A lower bound from an effective Hamiltonian: 6 electrons in 5 orbitals of carbonyl fluoride

Carbonyl fluoride (CF₂O, SMILES O=C(F)F, with its heavy atoms numbered from the left). Bond lengths in Å: O–C 1.16; C–F4 1.32. We keep 6 electrons in 5 localized RHF/6-31G orbitals, and freeze the other 26. Filled in the mean field: 1 = σ(C–F4), 2 = p(F4), 3 = π(O–C). Empty: 4 = π*(O–C), 5 = σ*(C–F4).
H = Σ h_pq E_pq + ½ Σ (pq|rs) (E_pq E_rs − δ_qr E_ps), where E_pq = a†_p↑ a_q↑ + a†_p↓ a_q↓. It is defined by these rounded integrals, in millihartree, with h_pq = h_qp and (pq|rs) = (qp|rs) = (rs|pq). Any others are small, and are set to zero.
h11 = −4322, h22 = −3565, h33 = −2481, h44 = −2292, h55 = −2767, h15 = 359, h23 = −79, h24 = −180, h34 = 202
(11|11) = 915, (11|22) = 735, (11|33) = 348, (11|44) = 448, (11|55) = 731, (22|22) = 869, (22|33) = 274, (22|44) = 354, (22|55) = 591, (33|33) = 606, (33|44) = 530, (33|55) = 401, (44|44) = 554, (44|55) = 488, (55|55) = 668
(12|12) = 68, (13|13) = 7, (14|14) = 17, (15|15) = 187, (23|23) = 5, (24|24) = 39, (25|25) = 26, (34|34) = 158, (35|35) = 13, (45|45) = 33
(11|15) = −128, (11|23) = 16, (11|24) = 60, (11|34) = −96, (22|15) = −191, (22|23) = −2, (22|24) = 123, (22|34) = −59, (33|15) = 65, (33|23) = −11, (33|24) = −46, (33|34) = 94, (44|15) = 73, (44|23) = 7, (44|24) = −37, (44|34) = −15, (55|15) = −33, (55|23) = 15, (55|24) = 26, (55|34) = −86
(12|13) = 9, (12|14) = −3, (12|25) = −29, (12|35) = 11, (12|45) = −25, (13|14) = −10, (13|25) = 3, (13|35) = 9, (13|45) = −14, (14|25) = −11, (14|35) = −12, (14|45) = 19, (15|23) = 12, (15|24) = −65, (15|34) = −24, (23|24) = −4, (23|34) = −26, (24|34) = −4, (25|35) = 3, (35|45) = −17

The aim is a lower bound on the lowest singlet level of one symmetry from a small matrix. The search is for the few configurations that have to be treated exactly. The exact low levels and their states were computed first, by diagonalization. No proof relies on them, but they were used to pose the problem, and help to choose the symmetry, where to start, which bounds to try or keep and when to stop. A ket such as |22ud0⟩ is the normalized, spin-adapted configuration with those occupations n1, n2, …, where u and d are single electrons that raise and lower the running spin by ½ (Condon–Shortley phases, creators in orbital order). Numbers are shown rounded, so 0.00 need not be exactly zero, and bounds are rounded outwards. Any number whose inputs aren't all shown comes from unrounded values, and a list of the lowest or largest may stop within a tie.

Setting up
Every term of H conserves the parity of n1 + n5. E₁ ≤ E₂ ≤ … are the levels of H on the 28 singlet configurations of 6 electrons with n1 + n5 even.
Measure energies from ⟨22200|H|22200⟩ = 2h11 + 2h22 + 2h33 + (11|11) + (22|22) + (33|33) + 4(11|22) + 4(11|33) + 4(22|33) − 2(12|12) − 2(13|13) − 2(23|23) = −2·4322 − 2·3565 − 2·2481 + 915 + 869 + 606 + 4·735 + 4·348 + 4·274 − 2·68 − 2·7 − 2·5 = −13078. The mean field of |22200⟩, F_pq = h_pq + Σ_r n_r [(pq|rr) − ½(pr|rq)], has F11 = −1316, F22 = −751, F33 = −643, F44 = 158, F55 = 453 and F23 = −69, with the rest at most 1 in size.
The lowest diagonal energies:
  |22200⟩ at 0
  ⟨22ud0|H|22ud0⟩ = F44 − F33 − (33|44) + 2(34|34) = 158 + 643 − 530 + 2·158 = 587 (π → π*)
  ⟨2u2d0|H|2u2d0⟩ = F44 − F22 − (22|44) + 2(24|24) = 158 + 751 − 354 + 2·39 = 633 (p(F4) → π*)
  ⟨22020|H|22020⟩ = 2F44 − 2F33 + (33|33) + (44|44) − 4(33|44) + 2(34|34) = 2·158 + 2·643 + 606 + 554 − 4·530 + 2·158 = 958 (π² → π*²)
  |2ud20⟩ at 972, |2ud02⟩ at 1302

Round 1
Gershgorin's theorem, with positive weights w, comes from a square (w_g c_f ± w_f c_g)² in the amplitudes of each two coupled configurations. Outside a chosen model space, it puts H above the diagonal matrix G_f = H_ff − R_f/w_f, with R_f = Σ |H_fg| w_g over the others outside. If the model space has m configurations, then by min-max level m + 1 is at least the lowest row G_f.
Take |22200⟩ as the model space. To reach a target t, start at w = 1 and keep raising each weight to the first whole number above R_f/(H_ff − t).
Take the target t = 0.3 H_ff − 10, the best for the fold below of ten that were tried, each raised by bisection as far as limited weights allow. Five rows fall short, the worst needing 730/421 = 1.7 for |22ud0⟩, 1343/453 = 3.0 for |2u2d0⟩ and 1104/690 = 1.6 for |2ud20⟩. The weights settle at 34 for |2u2d0⟩; 15 for |uu2dd⟩; 14 for |22ud0⟩ and |20220⟩; 13 for |2ud20⟩; 11 for |ud2ud⟩; 10 for |u022d⟩; 2 to 9 for 20 more. For example:
  |2u2d0⟩: 633 − (263·15 to |uu2dd⟩ + 226·14 to |20220⟩ + 8221 to 14 others)/34 = 182
Solving numerically puts the best energy e for the fold below near −127. For comparison, first take e = 0.
Let i and j run over a model space, and on the span of the other configurations let H be at least a diagonal matrix with entries b_f > e. Completing the square in their amplitudes folds them into the effective Hamiltonian M_ij = H_ij − Σ_f H_if H_fj/(b_f − e) (Löwdin's partitioning). As H − e has no more negative eigenvalues than M − e, and M falls as e rises, level k is at least the lesser of e and M's k-th eigenvalue.
Fold into |22200⟩, with b_f = 0.3 H_ff − 10 and e = 0. The largest terms:
  |22020⟩: coupling 158; H_ff = 958, b_f − e = 277
  |uu2dd⟩: coupling −94; H_ff = 2079.5, b_f − e = 614
  |ud2ud⟩: coupling 76; H_ff = 2012.5, b_f − e = 594
  |02202⟩: coupling 187; H_ff = 2571, b_f − e = 761
Then:
  M11 = 0 − 158²/277 − 187²/761 − 94²/614 − … = −168.6
So E₁ ≥ −168.6. As e falls from 0, M rises at the rate Σ H_1f²/(b_f − e)² = 0.442 at first, so the two meet below −168.6/1.442 = −116, rounded up.
Fold into |22200⟩, with b_f = 0.3 H_ff − 10 and e = −127. The largest terms:
  |22020⟩: coupling 158; H_ff = 958, b_f − e = 404
  |uu2dd⟩: coupling −94; H_ff = 2079.5, b_f − e = 741
  |ud2ud⟩: coupling 76; H_ff = 2012.5, b_f − e = 721
  |02202⟩: coupling 187; H_ff = 2571, b_f − e = 888
Then:
  M11 = 0 − 158²/404 − 187²/888 − 94²/741 − … = −127.83
So E₁ ≥ −127.9.
A configuration with the coupling v to M's eigenvector costs the bound v²/(b_f − e), against a second-order estimate of v²/(H_ff − e). Moving it into the model space should save about the difference, but moving in a low configuration may instead raise every b_f.
Candidates:
  |22ud0⟩: H_ff = 587, v = 0, cost 0, estimate 0
  |22020⟩: H_ff = 958, v = 158, cost 62, estimate 23
  |2u2d0⟩: H_ff = 633, v = 0, cost 0, estimate 0
  |uu2dd⟩: H_ff = 2079.5, v = −94, cost 12, estimate 4.0
  |02202⟩: H_ff = 2571, v = 187, cost 39, estimate 13
Moving in each pair, with a new scan of the targets for each:
  |22ud0⟩ and |22020⟩, with t = 30: E₁ ≥ −77.9
  |22ud0⟩ and |2u2d0⟩, with t = 660: E₁ ≥ −76.8
  |22ud0⟩ and |uu2dd⟩, with t = 360: E₁ ≥ −79.9
  |22ud0⟩ and |02202⟩, with t = 250: E₁ ≥ −87.4
  |22020⟩ and |2u2d0⟩, with t = 480: E₁ ≥ −69.6
  |22020⟩ and |uu2dd⟩, with t = 170: E₁ ≥ −61.1
  |22020⟩ and |02202⟩, with t = 0.4 H_ff − 130: E₁ ≥ −67.2
  |2u2d0⟩ and |uu2dd⟩, with t = 300: E₁ ≥ −73.8
  |2u2d0⟩ and |02202⟩, with t = 0.4 H_ff + 120: E₁ ≥ −76.5
  |uu2dd⟩ and |02202⟩, with t = 130: E₁ ≥ −77.6

Round 2
Take |22200⟩, |22020⟩ and |uu2dd⟩ as the model space.
Take the target t = 170. Three rows fall short, needing 565/417 = 1.4 for |22ud0⟩, 1043/463 = 2.3 for |2u2d0⟩ and 1018/802 = 1.3 for |2ud20⟩. The weights settle at 3 for |2u2d0⟩; 2 for |22ud0⟩, |2ud20⟩ and |20220⟩; 1 elsewhere. For example:
  |2u2d0⟩: 633 − (226·2 to |20220⟩ + 220 to |ud2ud⟩ + 699 to 12 others)/3 = 176
Fold into |22200⟩, |22020⟩ and |uu2dd⟩, with b_f = G_f and e = −61.1. The largest terms:
  |22ud0⟩: couplings 0, −154, −11; H_ff = 587, b_f − e = 291
  |2u2d0⟩: couplings 0, 37, 263; H_ff = 633, b_f − e = 237
  |ud2ud⟩: couplings 76, 0, −158; H_ff = 2012.5, b_f − e = 594
  |u022d⟩: couplings 0, 0, −238; H_ff = 3625, b_f − e = 615
  |0u2d2⟩: couplings 0, 0, 438; H_ff = 3514, b_f − e = 1928
Then:
  M11 = 0 − 187²/1977 − 76²/594 − 36²/780 − … = −32.0
  M22 = 958 − 154²/291 − 187²/2820 − 57²/424 − … = 847.1
  M33 = 2079.5 − 263²/237 − 438²/1928 − 238²/615 − … = 1514.7
  M23 = 0 − 37·263/237 − 154·11/291 + 57·29/424 + … = −38.7
  M13 = −93.5 + 76·158/594 + 187·113/1977 + 39·113/1026 + … = −58.6
M's lower triangle:
  |22200⟩: −32.0
  |22020⟩: 157.4, 847.14
  |uu2dd⟩: −58.6, −38.7, 1514.74
Its eigenvalues are −61.0, 870.9 and 1520.0. So E₁ ≥ −61.1.
The eigenvector for E₁ is (0.99, −0.17, 0.03). Candidates:
  |22ud0⟩: H_ff = 587, v = 26, cost 2.3, estimate 1.0
  |2u2d0⟩: H_ff = 633, v = 2.3, cost 0.023, estimate 0.008
  |ud2ud⟩: H_ff = 2012.5, v = 69.7, cost 8.2, estimate 2.3
  |02202⟩: H_ff = 2571, v = 181, cost 16, estimate 12
Moving in each pair, with a new scan of the targets for each:
  |22ud0⟩ and |2u2d0⟩, with t = 640: E₁ ≥ −56.56
  |22ud0⟩ and |ud2ud⟩, with t = 280: E₁ ≥ −54.22
  |22ud0⟩ and |02202⟩, with t = 0.6 H_ff − 270: E₁ ≥ −53.79
  |2u2d0⟩ and |ud2ud⟩, with t = 400: E₁ ≥ −54.58
  |2u2d0⟩ and |02202⟩, with t = 400: E₁ ≥ −52.76
  |ud2ud⟩ and |02202⟩, with t = 230: E₁ ≥ −52.03

Round 3
Take |22200⟩, |22020⟩, |uu2dd⟩, |ud2ud⟩ and |02202⟩ as the model space.
Take the target t = 230. Three rows fall short, needing 554/357 = 1.6 for |22ud0⟩, 823/403 = 2.0 for |2u2d0⟩ and 1015/742 = 1.4 for |2ud20⟩. The weights settle at 3 for |2u2d0⟩; 2 for |22ud0⟩, |2ud20⟩ and |20220⟩; 1 elsewhere. For example:
  |2u2d0⟩: 633 − (226·2 to |20220⟩ + 187 to |0u2d2⟩ + 512 to 11 others)/3 = 249
Fold into |22200⟩, |22020⟩, |uu2dd⟩, |ud2ud⟩ and |02202⟩, with b_f = G_f and e = −52.03. The largest terms:
  |22ud0⟩: couplings 0, −154, −11, 11, 0; H_ff = 587, b_f − e = 287
  |2u2d0⟩: couplings 0, 37, 263, −220, 0; H_ff = 633, b_f − e = 301
  |u220d⟩: couplings −1.4, 0, −45, 22, 133; H_ff = 1412, b_f − e = 604
  |u022d⟩: couplings 0, 0, −238, 141, 0; H_ff = 3625, b_f − e = 747
  |02022⟩: couplings 0, 187, 0, 0, 158; H_ff = 3457, b_f − e = 2969
  |0u2d2⟩: couplings 0, 0, 438, −185, −100; H_ff = 3514, b_f − e = 2204
Then:
  M11 = 0 − 36²/847 − 39²/1024 − 26²/1216 − … = −4.38
  M22 = 958 − 154²/287 − 187²/2969 − 57²/416 − … = 847.87
  M33 = 2079.50 − 263²/301 − 438²/2204 − 238²/747 − … = 1655.94
  M44 = 2012.50 − 220²/301 − 141²/747 − 185²/2204 − … = 1792.38
  M34 = −158.48 + 263·220/301 + 238·141/747 + 438·185/2204 + … = 121.30
M's lower triangle:
  |22200⟩: −4.383
  |22020⟩: 157.47, 847.87
  |uu2dd⟩: −89.45, −30.11, 1655.94
  |ud2ud⟩: 73.73, 32.80, 121.30, 1792.38
  |02202⟩: 184.71, −12.10, −80.54, 4.61, 2521.18
Its eigenvalues are −52.03, 870.38, 1589.41, 1862.08 and 2543.15. So E₁ ≥ −52.03.

A trial state for E₁
Let ψ be the normalized lowest state in a trial space of selected configurations, with the mean μ (an upper bound), the residual r = (H − μ)ψ and the variance σ² = |r|². Select |22200⟩, |22020⟩, |uu2dd⟩, |ud2ud⟩ and |02202⟩. Then μ = −44.0 and σ² = 7020. Here ψ = 0.98|22200⟩ − 0.16|22020⟩ − 0.07|02202⟩ + 0.04|uu2dd⟩ − 0.03|ud2ud⟩.
The largest |r| are 40 on |02022⟩, 34 on |u2dud⟩ and 33 on |20220⟩. Totals above each cut:
  above 30: three configurations, gain 1.8, share 55%
  above 20: six configurations, gain 3.2, share 82%
  above 10: 11 configurations, gain 3.8, share 96%
  above 5: 14 configurations, gain 3.9, share 99%
Here the gains are second-order estimates, and the shares are parts of |r|². Add all above 10, and then any whose new residuals are above it, which takes the trial space from five to 19 configurations. Then μ = −48.3 and σ² = 187.

Result
So E₁ lies in [−52.03, −48.3], a window of 3.73. Diagonalization gives E₁ = −48.409 and E₂ = 454 (computed).

A second case: the out-of-plane π electrons of carbonyl fluoride with its C–F4 bond stretched to 2.50 Å

Carbonyl fluoride (CF₂O, SMILES O=C(F)F, with its heavy atoms numbered from the left), with its C–F4 bond stretched from 1.32 to 2.50 Å. Bond lengths in Å: O–C 1.16. We keep 6 electrons in 4 delocalized RHF/6-31G orbitals, named by their main parts, and freeze the other 26. Filled in the mean field: 1 = p(C) + p(F3), 2 = p(O) + p(C) − p(F3), 3 = p(F4). Empty: 4 = p(O) − p(C).
Now H has these integrals:
h11 = −2550, h22 = −2235, h33 = −2130, h44 = −1894, h12 = 102, h13 = 1, h14 = −20, h23 = −1, h24 = 67, h34 = −5
(11|11) = 679, (11|22) = 408, (11|33) = 171, (11|44) = 398, (22|22) = 543, (22|33) = 167, (22|44) = 493, (33|33) = 901, (33|44) = 192, (44|44) = 559
(12|12) = 141, (14|14) = 61, (23|23) = 1, (24|24) = 139, (34|34) = 1
(11|12) = −169, (11|13) = −3, (11|14) = 61, (11|23) = −2, (11|24) = −84, (11|34) = −4, (22|12) = 59, (22|13) = −5, (22|14) = 31, (22|23) = −12, (22|24) = 91, (22|34) = −9, (33|12) = 4, (33|13) = 7, (33|14) = −14, (33|23) = 17, (33|24) = −17, (33|34) = 23, (44|12) = 71, (44|13) = −4, (44|14) = −42, (44|23) = −9, (44|24) = 1, (44|34) = −7
(12|13) = −1, (12|14) = −44, (12|23) = −5, (12|24) = 73, (12|34) = −2, (13|14) = −1, (13|24) = −2, (14|23) = −1, (14|24) = 43, (14|34) = −1, (23|24) = −6, (23|34) = 1, (24|34) = −4

The aim is a lower bound on the lowest singlet level from a small matrix. The search is for the few configurations that have to be treated exactly. Again the exact levels and states were used to pose the problem, and help to choose where to start, which bounds to try or keep and when to stop.

Setting up
E₁ ≤ E₂ ≤ … are the levels of H on the 10 singlet configurations of 6 electrons.
Measure energies from ⟨2220|H|2220⟩ = 2h11 + 2h22 + 2h33 + (11|11) + (22|22) + (33|33) + 4(11|22) + 4(11|33) + 4(22|33) − 2(12|12) − 2(23|23) = −2·2550 − 2·2235 − 2·2130 + 679 + 543 + 901 + 4·408 + 4·171 + 4·167 − 2·141 − 2 = −9007. The mean field of |2220⟩ has F11 = −854, F22 = −684, F33 = −554 and F44 = 71, with the rest at most 2 in size.
The lowest diagonal energies:
  |2220⟩ at 0
  ⟨22ud|H|22ud⟩ = F44 − F33 − (33|44) + 2(34|34) = 71 + 554 − 192 + 2 = 435
  ⟨2u2d|H|2u2d⟩ = F44 − F22 − (22|44) + 2(24|24) = 71 + 684 − 493 + 2·139 = 540
  ⟨u22d|H|u22d⟩ = F44 − F11 − (11|44) + 2(14|14) = 71 + 854 − 398 + 2·61 = 649
  |2ud2⟩ at 877

Round 1
Take |2220⟩ as the model space. Equal weights give:
  |22ud⟩: 435 − (44 to |2202⟩ + 26 to |u2d2⟩ + 16 to |2ud2⟩ + 15 to 4 others) = 334
  |2u2d⟩: 540 − (144 to |ud22⟩ + 128.7 to |2022⟩ + 62.2 to |0222⟩ + 26.4 to 4 others) = 178.7
  |u22d⟩: 649 − (143 to |0222⟩ + 128 to |ud22⟩ + 103 to |2022⟩ + 24 to 4 others) = 251
The other six rows are at least 470. So E₂ ≥ 178. Ten targets for unequal weights were also tried in the fold below, but gain little or nothing. Solving numerically puts the best energy e for the fold below near −48. For comparison, first take e = 0.
Fold into |2220⟩, with b_f = G_f and e = 0. The largest terms:
  |2ud2⟩: coupling 5.7; H_ff = 877, b_f − e = 707
  |2022⟩: coupling 139; H_ff = 918, b_f − e = 471
  |ud22⟩: coupling −61; H_ff = 1206, b_f − e = 482
  |0222⟩: coupling 61; H_ff = 1618, b_f − e = 884
Then:
  M11 = 0 − 139²/471 − 61²/482 − 61²/884 − … = −53.03
So E₁ ≥ −53.1. As e falls from 0, M rises at the rate Σ H_1f²/(b_f − e)² = 0.11 at first, so the two meet below −53/1.11 = −47.
Fold into |2220⟩, with b_f = G_f and e = −48. The largest terms:
  |2ud2⟩: coupling 5.7; H_ff = 877, b_f − e = 755
  |2022⟩: coupling 139; H_ff = 918, b_f − e = 519
  |ud22⟩: coupling −61; H_ff = 1206, b_f − e = 530
  |0222⟩: coupling 61; H_ff = 1618, b_f − e = 932
Then:
  M11 = 0 − 139²/519 − 61²/530 − 61²/932 − … = −48.31
So E₁ ≥ −48.4.
Candidates:
  |2u2d⟩: H_ff = 540, v = −1.4, cost 0.009, estimate 0.003
  |2022⟩: H_ff = 918, v = 139, cost 37, estimate 20
  |u22d⟩: H_ff = 649, v = 2.8, cost 0.027, estimate 0.011
  |ud22⟩: H_ff = 1206, v = −60.8, cost 7.0, estimate 2.95
Moving in each one, with a new scan of the targets for each, but keeping equal weights where they do nearly as well:
  |2u2d⟩, with equal weights: E₁ ≥ −41.96
  |2022⟩, with t = 0.6 H_ff − 50: E₁ ≥ −30.99
  |u22d⟩, with equal weights: E₁ ≥ −41.43
  |ud22⟩, with t = 0.9 H_ff − 220: E₁ ≥ −40.73

Round 2
Take |2220⟩ and |2022⟩ as the model space.
Take the target t = 0.6 H_ff − 50. One row falls short, needing 667/532 = 1.3 for |ud22⟩. The weights settle at 15 for |ud22⟩; 13 for |u22d⟩; 12 for |2u2d⟩ and |0222⟩; 1 elsewhere. For example:
  |ud22⟩: 1206 − (379·12 to |0222⟩ + 144·12 to |2u2d⟩ + 1680 to 4 others)/15 = 676
Fold into |2220⟩ and |2022⟩, with b_f = 0.6 H_ff − 50 and e = −30.99. The largest terms:
  |22ud⟩: couplings −1.4, 8.5; H_ff = 435, b_f − e = 242
  |2u2d⟩: couplings −1.4, −129; H_ff = 540, b_f − e = 305
  |u22d⟩: couplings 2.8, −103; H_ff = 649, b_f − e = 370
  |ud22⟩: couplings −61, 57; H_ff = 1206, b_f − e = 705
  |0222⟩: couplings 61, 141; H_ff = 1618, b_f − e = 952
Then:
  M11 = 0 − 61²/705 − 61²/952 − 5.7²/507 − … = −9.26
  M22 = 918 − 129²/305 − 103²/370 − 141²/952 − … = 809.12
  M12 = 139 − 61·141/952 + 61·57/705 + 2.8·103/370 + … = 135.09
M's lower triangle:
  |2220⟩: −9.26
  |2022⟩: 135.09, 809.12
Its eigenvalues are −30.98 and 830.84. So E₁ ≥ −30.99.
The eigenvector for E₁ is (0.99, −0.16). Candidates:
  |22ud⟩: H_ff = 435, v = −2.7, cost 0.031, estimate 0.016
  |2u2d⟩: H_ff = 540, v = 19, cost 1.2, estimate 0.63
  |ud22⟩: H_ff = 1206, v = −69, cost 6.8, estimate 3.85
  |0222⟩: H_ff = 1618, v = 37.8, cost 1.5, estimate 0.87
Moving in each one, with a new scan of the targets for each, but keeping equal weights where they do nearly as well:
  |22ud⟩, with t = 0.6 H_ff − 50: E₁ ≥ −30.98
  |2u2d⟩, with t = 0.6 H_ff + 20: E₁ ≥ −30.48
  |ud22⟩, with equal weights: E₁ ≥ −29.04
  |0222⟩, with t = 0.9 H_ff − 120: E₁ ≥ −30.04

Round 3
Take |2220⟩, |2022⟩ and |ud22⟩ as the model space. Equal weights give:
  |22ud⟩: 435 − (43.84 to |2202⟩ + 26 to |u2d2⟩ + 16 to |2ud2⟩ + 3.414 to 2 others) = 345.7
  |2u2d⟩: 540 − (62.2 to |0222⟩ + 15 to |u22d⟩ + 7 to |2ud2⟩ + 4.4 to 2 others) = 451
The other five rows are at least 482. So E₄ ≥ 345.
Fold into |2220⟩, |2022⟩ and |ud22⟩, with b_f = G_f and e = −29.04. The largest terms:
  |22ud⟩: couplings −1.4, 8.5, −3; H_ff = 435, b_f − e = 375
  |2u2d⟩: couplings −1.4, −129, 144; H_ff = 540, b_f − e = 480
  |u22d⟩: couplings 2.8, −103, −128; H_ff = 649, b_f − e = 511
  |u2d2⟩: couplings 1.4, 7.1, 10; H_ff = 1162, b_f − e = 1039
  |0222⟩: couplings 61, 141, 379; H_ff = 1618, b_f − e = 1433
Then:
  M11 = 0 − 61²/1433 − 5.7²/740 − 2.8²/511 − … = −2.67
  M22 = 918 − 129²/480 − 103²/511 − 141²/1433 − … = 848.56
  M33 = 1206 − 379²/1433 − 144²/480 − 128²/511 − … = 1030.45
  M23 = 56.57 + 129·144/480 − 141·379/1433 − 103·128/511 + … = 32.01
  M13 = −60.81 − 61·379/1433 + 2.8·128/511 + 1.4·144/480 + … = −75.81
M's lower triangle:
  |2220⟩: −2.67
  |2022⟩: 133.22, 848.56
  |ud22⟩: −75.81, 32.01, 1030.45
Its eigenvalues are −29.04, 866.54 and 1038.84. So E₁ ≥ −29.04.

A trial state for E₁
Select |2220⟩, |2022⟩ and |ud22⟩. Then μ = −24.3995 and σ² = 4470. Here ψ = 0.99|2220⟩ − 0.15|2022⟩ + 0.06|ud22⟩.
The largest |r| are 60 on |0222⟩, 26 on |2u2d⟩ and 11 on |u22d⟩. Add all above 20, which takes the trial space from three to five configurations. Then μ = −27.9 and σ² = 235.

Result
So E₁ lies in [−29.04, −27.9], a window of 1.14. Diagonalization gives E₁ = −28.266 and E₂ = 432 (computed).